The ground-state spin of spins 1/2 on a heptagonal antiprism

All 14 sites have spin s = 1/2. H = Σ J Sᵢ·Sⱼ over 28 bonds:
J = 3 on 1–8, 1–9, 2–9, 2–10, 3–10, 3–11, 4–11, 4–12, 5–12, 5–13, 6–13, 6–14, 7–8, 7–14
J = 1 on 1–2, 1–7, 2–3, 3–4, 4–5, 5–6, 6–7, 8–9, 8–14, 9–10, 10–11, 11–12, 12–13, 13–14
Without diagonalizing, which total spin from 0 to 7 has the least energy E(S)? M is the total Sᶻ.

Bounds are rounded outwards (lower ones down, upper ones up). Differences and the percentage come from the printed bounds.

Lieb–Mattis fails on the loop 1–2–9–1, with its 3 antiferromagnetic bonds. A best collinear state turns 8…14 down and frustrates 14 bonds, for an energy −14 + 2×3.5 = −7 and |M| = 0.

S(A) sums the spins on the sites A, and a ⊗ b → c gives the sizes of two spins and of their sum. In a coupled state Sᵢ acts as gᵢS(A) (projection theorem), with g = 1 at first. Joining A to B adds the energy K times the product S(A)·S(B), where K = Σ J gᵢgⱼ over the bonds between them:
  S₆ with S₁₄, 1/2 ⊗ 1/2 → 0: product (0 − 0.75 − 0.75)/2 = −0.75, K = 3, energy −2.25.
  S₂ with S₁₀, 1/2 ⊗ 1/2 → 0: product (0 − 0.75 − 0.75)/2 = −0.75, K = 3, energy −2.25.
  S₁ with S₉, 1/2 ⊗ 1/2 → 0: product (0 − 0.75 − 0.75)/2 = −0.75, K = 3, energy −2.25.
  S₇ with S₈, 1/2 ⊗ 1/2 → 0: product (0 − 0.75 − 0.75)/2 = −0.75, K = 3, energy −2.25.
  S₃ with S₁₁, 1/2 ⊗ 1/2 → 0: product (0 − 0.75 − 0.75)/2 = −0.75, K = 3, energy −2.25.
  S₅ with S₁₃, 1/2 ⊗ 1/2 → 0: product (0 − 0.75 − 0.75)/2 = −0.75, K = 3, energy −2.25.
  S₄ with S₁₂, 1/2 ⊗ 1/2 → 0: product (0 − 0.75 − 0.75)/2 = −0.75, K = 3, energy −2.25.
So min E ≤ −7×2.25 = −15.75, with S = 0. A matrix-product state certifies E(0) ≤ −16.422. Any sector with a lower bound above that is out.

Split H − 6.5M into solvable pieces and their symmetry images, whose minima add up to a lower bound. M′ is a piece's own M:
  S₁·S₈ − M′ is least at 1/2 ⊗ 1/2 → 0: −0.75 − 1×0 = −0.75 [14 images]
  0.5 S(1,2,9)² − 1.5M′ is least at spin 1/2: 0.5×0.75 − 1.5×(1/2) = −0.375 [14 images]
Bonds in several pieces get their full J: 3×1 = 3 on 1–8 (and bonds equivalent by symmetry). The pieces' fields total 3×1.5 + 2×1 = 6.5 on every site. Subtract the squares' s(s+1) terms, 15.75. The sum is −14×0.75 − 14×0.375 − 15.75 = −31.5, so at M = S, E(S) ≥ −31.5 + 6.5S. That reaches −16.422 at S ≈ 2.32, and excludes S ≥ 3.

A moment bound minimizes ⟨H⟩ requiring only ⟨O†O⟩ ≥ 0 for spin polynomials O of a given degree (at degree 3, scalars and vectors on connected sites), and that S² acts as S(S+1) in the moments used. Optimality adds two facts about a sector's lowest state: ⟨[H, Sᵢ·Sⱼ×Sₖ]⟩ = 0, and ⟨[O, [H, O]]⟩ ≥ 0 for O = Σ c Sᵢ·Sⱼ. Certified bounds on E(S) (costs are for S = 0), with a dash where one wasn't run:
S | multiplets | degree 1 (7 moments, <0.1 s) ≥ | degree 2 (145, 0.2 s) ≥ | + optimality (145, 0.3 s) ≥ | + degree 3 (624, 1 s) ≥ | trial ≤
0 | 429 | −21.977 | −16.445 | −16.438 | −16.424 | −16.422
1 | 1001 | −21.106 | −15.888 | −15.827 | −15.709 | −15.670
2 | 1001 | −19.366 | −13.988 | – | – | –
The spins not listed are already excluded.

Degree 1 removes none; degree 2 removes S = 1 and 2. E(0) is enclosed to 0.002 (0.012% of 16.422). So the ground state has S = 0, as the collinear state suggests. The lowest level of another spin lies between −15.709 + 16.422 = 0.713 and −15.67 + 16.424 = 0.754 higher. In H − hM, no higher spin crosses before h = 0.713.

Uncertified, symmetrized ⟨Sᵢ·Sⱼ⟩ at S = 0 in the last relaxation (trial state in brackets), for one bond of each symmetry class: 0.14 (0.14) on 1–2, −0.44 (−0.44) on 1–8.